Ground-state energy in 24 dimensions of jellium with the Riesz repulsion 1/r²³

Identical classical particles lie in 24 dimensions at mean density 1, with the pair energy v(r) = 1/r²³. A uniform neutralizing background removes the k = 0 Fourier component. Bound e₀, the infimum of the energy per particle e over all periodic configurations, with any cell and any number of particles in it.

Bounds are rounded outwards (lower ones down, upper ones up). Gaps come from the printed bounds.

The potential is a mixture of Gaussians, v = ∫ exp(−τr²) dμ with dμ = τ^(21/2) dτ/Γ(23/2). Each is positive and has a positive transform, so it contributes at least the larger of 0 and [(π/τ)¹² − 1]/2, before the background is subtracted. So split v at τ = π into the narrow part s = Γ(23/2, πr²)/(Γ(23/2) r²³) and the wide part w, with ŵ(k) = ∫₀^π (π/τ)¹² exp(−π²k²/τ) dμ. Poisson summation gives
e = b + ½ Σ n s(r) + ½ Σ m ŵ(k),
where n is the mean number of partners at distance r, m ≥ 0 is the Bragg intensity at |k| > 0 (1 for each reciprocal vector of a lattice), and transforms use exp(−2πik·x). Both sums are nonnegative, as in Onsager's argument, so e₀ ≥ b = [−ŝ(0) − w(0)]/2 ≈ (−0.0876451 − 0.00381066)/2, which rounds down to −0.04572788.

Crystals, with both sums taken over all shells and their tails bounded:
crystal | first two r (n) | ½ Σ n s | first two k (m) | ½ Σ m ŵ | e, at most
Leech | 2 (196560), 2.449 (1.68×10⁷) | 0.0042901 | 2 (196560), 2.449 (1.68×10⁷) | 0.0012805 | −0.0401572
D₂₄⁺ | 1.414 (1104), 2 (170064) | 0.18686355 | 1.414 (1104), 2 (170064) | 0.00784517 | 0.1489809
D₂₄ | 1.374 (1104), 1.943 (170064) | 0.3688666 | 1.029 (48), 1.456 (1104) | 0.0166493 | 0.3397881
D₂₄* | 1.029 (48), 1.456 (1104) | 12.45040315 | 1.374 (1104), 1.943 (170064) | 0.01243006 | 12.4171054
ℤ²⁴ | 1 (48), 1.414 (1104) | 24.2009510 | 1 (48), 1.414 (1104) | 0.0237886 | 24.1790118

The sums can't both be small. For any radial Schwartz function g, Σ n g(r) − Σ m ĝ(k) = ĝ(0) − g(0), so g ≤ s and ĝ ≥ −ŵ give Cohn and Kumar's bound e₀ ≥ b + [ĝ(0) − g(0)]/2. One shell, the same in r and k, satisfies this identity for every cubic in x = πr² times e⁻ˣ if x² − 21x + 91 = 0 and n = m = eˣ/((1/6)x − 1). The larger root is x = 14.89, so r = 2.1769 and n = 1972000. A cubic can thus gain at most (1972000/2)(2.647×10⁻⁹ + 9.768×10⁻¹⁰), which rounds up to 0.00358. With x = πr² and y = πk², the transform takes x, x², x³ times e⁻ˣ to 12 − y, 156 − 26y + y², 2184 − 546y + 42y² − y³ times e⁻ʸ. So
g = (−0.000175 + (2.51×10⁻⁵)x + 0.000189x² − (1.05×10⁻⁵)x³) e⁻ˣ has
ĝ = (0.0066782 + 0.0007939y − 0.000252y² + (1.05×10⁻⁵)y³) e⁻ʸ.
Interval arithmetic proves both inequalities for this pair, which gains 0.0034266: e₀ ≥ −0.0424.

Optimized polynomials, verified in the same way. Gaps are relative to the correlation energy, 0.04016, by which the upper bound undercuts the 0 of uncorrelated particles. The shells (uncertified) are the first with a weight over 0.001 in the relaxed optimum, the cheapest n, m ≥ 0 that obey Poisson's formula to that degree. No configuration need have them.
degree | r (n) | k (m) | lower bound | gap | seconds
3 | 2.177 (1.97×10⁶) | 2.177 (1.97×10⁶) | −0.04216 | 5.0% | 0.07
7 | 2.073 (5.25×10⁵), 2.66 (1.71×10⁸) | 2.073 (5.25×10⁵), 2.66 (1.71×10⁸) | −0.040997 | 2.1% | 0.1
11 | 2.032 (3.07×10⁵), 2.543 (4.85×10⁷) | 2.032 (3.07×10⁵), 2.543 (4.85×10⁷) | −0.040529 | 0.93% | 0.1
19 | 2.007 (216714), 2.471 (2.15×10⁷) | 2.007 (216714), 2.471 (2.15×10⁷) | −0.0402416 | 0.21% | 0.2
31 | 2.001 (198798), 2.452 (1.73×10⁷) | 2.001 (198798), 2.452 (1.73×10⁷) | −0.0401822 | 0.062% | 0.3
So −0.0401822 ≤ e₀ ≤ −0.0401572. Cohn, Kumar, Miller, Radchenko and Viazovska proved the Leech lattice optimal for every Gaussian, so it is the true ground state here.

On the Leech crystal, the slack n (s − g)/2 or m (ŵ + ĝ)/2 of the last g is shared as 0.1% at r = 2, 0.3% at r = 2.449, 0.7% at r = 2.828, 0.1% at k = 2, 0.3% at k = 2.449, 0.7% at k = 2.828 and 97.8% farther out.

With the g of degree 31, Σ n (s − g) is at most twice the gap of 2.50×10⁻⁵ in any configuration at least as good as the best crystal here. For r ≤ 1.6, s − g ≥ 1.2×10⁻⁵, so a particle averages at most 4.2 partners there, where an ideal gas has 153. For r ≤ 1.8, s − g ≥ 2.5×10⁻⁷, so a particle averages at most 200 partners there, where an ideal gas has 2600. For 2.1 ≤ r ≤ 2.25, s − g ≥ 2.6×10⁻¹⁰, so a particle averages at most 192308 partners there, where an ideal gas has 440000.